A Landau-level droplet of five spin-polarized fermions at L = 33 with Gaussian repulsion: bounds from smaller clusters

Five spin-polarized fermions in the plane are restricted to one Landau level, with orbitals of angular momentum 0, 1, 2, … and total angular momentum L = 33, which leaves 291 states. A pair of relative angular momentum m (odd) has the energy V_m = (9/10)^m, as for a Gaussian potential in the lowest level. Bound the least interaction energy E.

Bounds are rounded outwards (lower ones down, upper ones up), the certificate's constant down, and the first term of each S(x) up. Gaps come from the printed numbers.

The energy is Σ V_m n_m, where n_m ≥ 0 is the mean number of pairs with that m, so conditions on the n_m bound it from below. The m of the 10 pairs sum to 5/2 times the part of L that isn't in the centre of mass, so Σ m n_m ≤ 5·33/2 = 82.5, a mean m ≤ 33/4. The optimum, on the convex hull of V_m, is n₇ = 3.75 and n₉ = 6.25, with V₇ ≈ 0.4783 and V₉ ≈ 0.3874, so E ≥ 3.75·0.4783 + 6.25·0.3874 → 4.21.

The guiding-centre structure factor at wave number √x is a mean square. Averaged over directions, that says S(x) = 2.5 exp(x/2) + Σ n_m L_m(x) ≥ 0, with Laguerre's L_m. With the first term rounded up, that optimum has S(0.4) ≈ 3.06 + 3.75·(−0.458) + 6.25·(−0.492) ≈ −1.7. Imposing it at 19 points up to x = 5 gives 4.49, at n₁ ≈ 1.58, n₅ ≈ 0.0600, n₉ ≈ 5.69 and n₁₁ ≈ 2.68 (rounded afterwards). The rounded certificate is V_m ≥ 0.8427 − 0.041 m + 0.17 L_m(0.4) + 0.0038 L_m(2.5) for m = 1, 3, …, 33, so E ≥ 10·0.8427 − 0.041·82.5 − 0.17·3.06 − 0.0038·8.73 ≥ 4.49.

Clusters give another bound. Let e_k(M) be the least energy of k particles with angular momentum M. Any k of the five have the same energy per pair as the whole, and a mean internal M ≤ 33(k − 1)/4, so the lower convex hull of e_k over all M ≤ 33 bounds that energy. Only M near the mean are listed, but the hull also takes in the others, bounded by diagonalization or by the hull for k − 1.
k = 3, mean M ≤ 33/2: for M = 12 to 21, e₃ ≥ 1.6209, 1.6209, 1.5152, 1.3897, 1.3897, 1.3093, 1.1914, 1.1914, 1.1313, 1.0214. The hull rests on M = 15 and 18, so E ≥ (10/3)·[(1/2)·1.3897 + (1/2)·1.1914] ≥ 4.30.
k = 4, mean M ≤ 99/4: for M = 20 to 29, e₄ ≥ 3.1792, 3.068, 2.9384, 2.9278, 2.8208, 2.7197, 2.5977, 2.5977, 2.5064, 2.4156. The hull rests on M = 22 and 26, so E ≥ (10/6)·[(5/16)·2.9384 + (11/16)·2.5977] ≥ 4.50.

From above, the best single configuration, in the orbitals 3, 6, 7, 8, 9, has n₁, n₃, …, n₁₅ ≈ 1.85, 0.99, 0.98, 1.19, 1.50, 1.19, 0.98, 0.96 and, from all its unrounded n_m, E ≤ 5.00. Diagonalization gives 0.98, 1.05, 1.28, 1.60, 1.59, 1.40, 0.93, 0.68 and E ≤ 4.68.
bound | largest matrix | E ≥ | gap/4.68 | time
pairs | 1 | 4.21 | 10% | –
pairs and S(x) | 1 | 4.49 | 4.1% | 6 ms
k = 3 | 37 | 4.30 | 8.1% | 10 ms
k = 4 | 225 | 4.50 | 3.8% | 50 ms

For L = 30 to 35, the best of these methods, rerun at each L, put E in [4.82, 4.95], [4.71, 4.91], [4.61, 4.80], [4.50, 4.68], [4.40, 4.59], [4.29, 4.45].